One electron on the bare nuclei of C₄H₄ClN (SMILES Clc1ccc[nH]1)

The 10 nuclei of C₄H₄ClN are fixed by this idealized Z-matrix, in bohr and degrees:
Cl1
C2 Cl1 3.2
C3 C2 2.6 Cl1 132
C4 C3 2.7 C2 106 Cl1 180
C5 C4 2.6 C3 108 C2 0
N6 C5 2.6 C4 108 C3 0
H7 C3 2.05 C2 126 Cl1 0
H8 C4 2.05 C3 127 C2 180
H9 C5 2.05 C4 131 C3 180
H10 N6 1.9 C2 125 Cl1 0
One nonrelativistic electron in ℝ³ has H = −½Δ − Σ Zᵢ/rᵢ in atomic units. We enclose the deepest levels of this ion, C₄H₄ClN⁵¹⁺.

Bounds are rounded outwards (lower ones down, upper ones up). Percentages come from the printed numbers.

Near a nucleus Z, the other 9 attract by Φ + U₁ + U₂ + …, where the multipole Uₗ has the angular mean square (Mₗrˡ)²/(2l+1), so M₁ is the field. Its 1s level should be near e = −Z²/2 − Φ. Distances are shown rounded, but all sums use them unrounded.
Cl1: Φ = 6/3.2 + 6/5.30 + 6/7.40 + 6/7.24 + 7/4.99 + 1/5.99 + 1/9.35 + 1/9.01 + 1/5.37 ≈ 6.618, so e ≈ −151.118. The fields, 0.59 from C2, 0.28 from N6, 0.21 from C3, 0.11 from C5 and 5 more, combine to M₁ = 1.32; M₂ = 0.289 and M₃ = 0.071.

Cutting space into disjoint balls and their exterior, with Neumann conditions, lowers every level. For a nucleus alone in a ball of radius d, the slopes of hydrogen's regular s and p solutions at Zd give floors, in units of Z²: Cl (d = 0.9) has its first two levels above −0.501×289 and −0.126×289; N (d = 0.7) has no level under −0.508×49; C (d = 0.7) has no level under −0.522×36; H (d = 0.6) has no level under −2.557. In Cl1's ball the others attract by at most Σ Z/(distance − 0.9) ≈ 6/2.3 + 6/4.40 + 6/6.50 + 6/6.34 + 7/4.09 + 1/5.09 + 1/8.45 + 1/8.11 + 1/4.47, which rounds up to 8.3. The exterior's potential is harmonic, so it is lowest on some ball's surface. For each ball, here are that attraction, the floors under its first two levels, and the floor under the potential on its surface.
ball | others | first | second | surface
Cl1 | 8.3 | −153.1 | −44.8 | −27.2
C2 | 18.1 | −36.9 | – | −26.7
C3 | 14.9 | −33.7 | – | −23.5
C4 | 13.9 | −32.7 | – | −22.5
C5 | 14.4 | −33.2 | – | −23.0
N6 | 15.2 | −40.1 | – | −25.2
H10 (the worst H) | 15.2 | −17.8 | – | −16.9
So at most one level lies under ρ = −44.8, set by Cl1's second level, and the ground energy is at least −153.1, against −1352 for the united atom. The balls tried give no ρ a full hartree above the 1s levels of C and N, so those aren't enclosed.

With that count, Temple's lower bound lies about σ²/(−44.8 − e) under the energy of a trial function with variance σ². A plain 1s has σ² ≈ M₁²/Z² + 9M₂²/2Z⁴ + 45M₃²/Z⁶. The factor 1 + Σ Uₗ(1/(lZ²) + r/((l+1)Z)), over l ≤ L, cancels those multipoles and gains about 9M₁²/4Z⁴ + 15M₂²/2Z⁶ + 525M₃²/8Z⁸.
Cl1: σ² ≈ 1.32²/289 + 0.289²/18560 + 0.071²/536390 ≈ 0.0060, and with every remainder bounded it is at most 0.0061, costing 0.0061/106 = 5.8×10⁻⁵. Polarizing gains 4.7×10⁻⁵ + 2.6×10⁻⁸ + 4.7×10⁻¹¹, and leaves σ² ≤ 4.9×10⁻⁶, 2.7×10⁻⁸, 1.7×10⁻⁸ for L = 1, 2, 3.

Temple's and Ritz's bounds take 90 ms of interval arithmetic. The table has the level's enclosure without polarization, its widths before rounding as L grows, and the best enclosure.
level | near | L=0 | widths at L=1, 2, 3 | best | width/Φ
1 | Cl1 | [−151.118513, −151.118455] | 5×10⁻⁸, 2×10⁻¹⁰, 1×10⁻¹⁰ | [−151.118502779, −151.118502778] | 2×10⁻⁸%

To more digits Cl1's e is in [−151.1184556, −151.1184555], so level 1 lies between 4.71×10⁻⁵ and 4.73×10⁻⁵ below it. The balls' −153.1 was 1.3% too low.